Bottom of the lowest band, from local energies, in a one-dimensional lattice with a centre of inversion

A particle in the infinite continuum has H = −∇² + V, where

V = −2 C₁ + C₂
C₁ = cos x
C₂ = cos 4x

Here x is the position times the lattice's wave number b, and energies are in units of ħ²b²/2m. Bound the least energy E₀, which is measured from V's mean.

Bounds are rounded outwards (lower ones down, upper ones up). Percentages come from the printed numbers.

Term by term V ≥ −(2×1 + 1×1) = −3, and subdividing the cell proves V ≥ v = −2.48. To improve on E₀ ≥ −2.48, write H = (∇ + ∇S)†·(∇ + ∇S) + ε, with S real and periodic. Here ε = V + ∇²S − |∇S|² is the local energy of exp(−S). The first term is nonnegative and annihilates exp(−S), so min ε ≤ E₀ ≤ max ε (Barta).

Build S from C₁ and C₂. Each symmetrized wave C below has −∇²C = tC, so its coefficient in ∇Cᵢ·∇Cⱼ is that in CᵢCⱼ times (tᵢ + tⱼ − t)/2.

wave | t | size at most
C₁ | 1 | 1
C₂ | 16 | 1
C₃ = cos 2x | 4 | 1
C₄ = cos 3x | 9 | 1
C₅ = cos 5x | 25 | 1
C₆ = cos 8x | 64 | 1

C₁² = 1/2 + (1/2) C₃, so |∇C₁|² = 1/2 − (1/2) C₃
C₁C₂ = (1/2) C₄ + (1/2) C₅, so ∇C₁·∇C₂ = 2 C₄ − 2 C₅
C₂² = 1/2 + (1/2) C₆, so |∇C₂|² = 8 − 8 C₆

For S = s₁C₁ + s₂C₂, ε has mean −0.5 s₁² − 8 s₂², and its terms include C₁ times −2 − s₁ and C₂ times 1 − 16 s₂.

The coefficients −2 and 0.0625 would make ∇²S cancel V. Tuned for a term-by-term estimate, S = −0.25 C₁ + 0.062 C₂ gives
ε = −0.062002 − 1.75 C₁ + 0.008 C₂ + 0.03125 C₃ + 0.062 C₄ − 0.062 C₅ + 0.030752 C₆.
The waves add up to at most 1.945 in size, so E₀ ≥ −2.01.

Tuned for the true minimum, S = −0.63 C₁ + 0.057 C₂ gives
ε = −0.224442 − 1.37 C₁ + 0.088 C₂ + 0.19845 C₃ + 0.14364 C₄ − 0.14364 C₅ + 0.025992 C₆.
At x = 0, ε ≈ −1.28, and subdivision proves −1.30 ≤ ε ≤ 1.5 everywhere.

Since min ε is concave in S, it can be maximized numerically, and then proved by subdivision. The listed waves join S in order of their terms' sizes in the last ε above. The shortfall is measured from the upper end of −1.0903566 ≤ E₀ ≤ −1.0903565, which Ritz's method and a Schur complement give in 56 fully symmetric functions (the ground state is positive, so it has that symmetry).

waves in S | rounded coefficients of C₁, C₂ | E₀ ≥ | relative shortfall | time
C₁ and C₂ | −0.63, 0.057 | −1.29 | 18% | 11 ms
+ C₃, C₄ | −1.2, 0.04 | −1.125 | 3.2% | 11 ms
+ C₅, C₆ | −1.2, 0.04 | −1.106 | 1.4% | 21 ms
+ 6 more from the previous row's ε | −1.4, 0.06 | −1.090455 | 0.0090% | 47 ms

The dual of the first row minimizes the energy over densities subject only to the uncertainty relation ⟨−∇²⟩ ≥ (1/4) ⟨C₁⟩²/⟨1/2 − (1/2) C₃⟩ and those for other mixtures of C₁ and C₂. These means are uncertified:

mean of | relaxed density | ground state
C₁ | 0.72 | 0.73
C₂ | −0.15 | −0.06
−∇² | 0.29 | 0.43

Second-order perturbation theory gives −2²×(1/2)/1 − 1²×(1/2)/16 ≈ −2.031, which is provably too low, by about 86% of |E₀|.